The ground-state spin of Ni₆Cr₆ as a sawtooth ring of 6 triangles

Sites 1, 3, 5, 7, 9, 11 are Ni²⁺ (s = 1); sites 2, 4, 6, 8, 10, 12 are Cr³⁺ (s = 3/2). H = Σ J Sᵢ·Sⱼ over 18 bonds (model values, cm⁻¹):
J = 12 on 1–2, 1–12, 2–3, 3–4, 4–5, 5–6, 6–7, 7–8, 8–9, 9–10, 10–11, 11–12
J = 4 on 1–3, 1–11, 3–5, 5–7, 7–9, 9–11
Without diagonalizing, which total spin from 0 to 15 has the least energy E(S)? M is the total Sᶻ.

Bounds are rounded outwards (lower ones down, upper ones up). Differences and the percentage come from the printed bounds.

Lieb–Mattis fails on the loop 1–2–3–1, with its 3 antiferromagnetic bonds. A best collinear state turns 2, 4, 6, 8, 10, 12 down and frustrates 1–3, 1–11, 3–5, 5–7, 7–9, 9–11, for an energy −240 + 2×24 = −192 and |M| = 3.

S(A) sums the spins on the sites A, and a ⊗ b → c gives the sizes of two spins and of their sum. In a coupled state Sᵢ acts as gᵢS(A) (projection theorem), with g = 1 at first. Joining A to B adds the energy K times the product S(A)·S(B), where K = Σ J gᵢgⱼ over the bonds between them:
  Align S(1,5) to 2: g = 1/2.
  Align S(2,4) to 3: g = 1/2.
  Align S(6,8) to 3: g = 1/2.
  Align S(10,12) to 3: g = 1/2.
  S(10,12) with S₁₁, 3 ⊗ 1 → 2: product (6 − 12 − 2)/2 = −4, K = 2×12×(1/2) = 12, energy −48; g scales by (12 − 4)/6 = 4/3 and −1/3.
  S(6,8) with S₇, 3 ⊗ 1 → 2: product (6 − 12 − 2)/2 = −4, K = 2×12×(1/2) = 12, energy −48; g scales by (12 − 4)/6 = 4/3 and −1/3.
  S(6,7,8) with S(10,11,12), 2 ⊗ 2 → 4: product (20 − 6 − 6)/2 = 4, K = 0, energy 0; g scales by 1/2 and 1/2.
  S(6,7,8,10,11,12) with S₉, 4 ⊗ 1 → 3: product (12 − 20 − 2)/2 = −5, K = 2×4×(−1/6) + 2×12×(1/3) = 20/3, energy −100/3; g scales by (20 − 5)/12 = 5/4 and −1/4.
  S(2,4) with S₃, 3 ⊗ 1 → 2: product (6 − 12 − 2)/2 = −4, K = 2×12×(1/2) = 12, energy −48; g scales by (12 − 4)/6 = 4/3 and −1/3.
  S(2,3,4) with S(6…12), 2 ⊗ 3 → 5: product (30 − 6 − 12)/2 = 6, K = 0, energy 0; g scales by (6 + 6)/30 = 2/5 and 3/5.
  S(1,5) with S(2,3,4,6…12), 2 ⊗ 5 → 3: product (12 − 6 − 30)/2 = −12, K = 2×12×(4/15)×(1/2) + 2×4×(−2/15)×(1/2) + 2×4×(−1/8)×(1/2) + 2×12×(1/4)×(1/2) = 31/6, energy −62.
So min E ≤ −3×48 − 100/3 − 62 = −718/3, with S = 3. A matrix-product state certifies E(3) ≤ −259.38. Any sector with a lower bound above that is out.

Split H − 36M into solvable pieces and their symmetry images, whose minima add up to a lower bound. M′ is a piece's own M:
  6 S₁·S₂ − 9M′ is least at 1 ⊗ 3/2 → 1/2: 6×(−2.5) − 9×(1/2) = −19.5 [12 images]
  2 S₁·S(2,12) − 6M′ is least at 1 ⊗ 3 → 2: 2×(−4) − 6×2 = −20; likewise S₃·S(2,4), S₅·S(4,6), S₇·S(6,8), S₉·S(8,10) and S₁₁·S(10,12)
  2 S(1,2,3)² − 6M′ is least at spin 1/2: 2×0.75 − 6×(1/2) = −1.5; likewise S(1,11,12)², S(3,4,5)², S(5,6,7)², S(7,8,9)² and S(9,10,11)²
Bonds in several pieces get their full J: 6 + 4 + 2 = 12 on 1–2 (and bonds equivalent by symmetry). The pieces' fields total 2×9 + 3×6 = 36 on every site. Subtract the squares' s(s+1) terms, 93. The sum is −12×19.5 − 6×20 − 6×1.5 − 93 = −456, so at M = S, E(S) ≥ −456 + 36S. That reaches −259.38 at S ≈ 5.46, and excludes S ≥ 6.

A moment bound minimizes ⟨H⟩ requiring only ⟨O†O⟩ ≥ 0 for spin polynomials O of a given degree (at degree 3, scalars and vectors on connected sites), and that S² acts as S(S+1) in the moments used. Optimality adds two facts about a sector's lowest state: ⟨[H, Sᵢ·Sⱼ×Sₖ]⟩ = 0, and ⟨[O, [H, O]]⟩ ≥ 0 for O = Σ c Sᵢ·Sⱼ. Certified bounds on E(S) (costs are for S = 3), with a dash where one wasn't run:
S | multiplets | degree 1 (9 moments, <0.1 s) ≥ | degree 2 (223, 0.3 s) ≥ | + optimality (223, 0.3 s) ≥ | + degree 3 (803, 2 s) ≥ | trial ≤
0 | 13,825 | −317.65 | −250.60 | – | – | –
1 | 38,367 | −328.50 | −253.38 | – | – | –
2 | 54,680 | −338.90 | −257.21 | −256.58 | −254.60 | −251.71
3 | 60,418 | −342.01 | −261.63 | −261.15 | −259.73 | −259.38
4 | 56,451 | −326.01 | −245.10 | −243.98 | −240.96 | −239.02
5 | 46,011 | −306.01 | −222.39 | – | – | –
The spins not listed are already excluded.

Degree 1 removes none; degree 2 removes S = 0, 1, 2, 4 and 5. E(3) is enclosed to 0.35 cm⁻¹ (0.13% of 259.38). So the ground state has S = 3, as the collinear state suggests. The lowest level of another spin lies between −254.6 + 259.38 = 4.78 and −251.71 + 259.73 = 8.02 cm⁻¹ higher.

Uncertified mean ⟨Sᶻᵢ⟩ at M = S = 3 in the last relaxation (trial state in brackets): −0.59 (−0.60) on {1,3,5,7,9,11}, 1.09 (1.10) on {2,4,6,8,10,12}.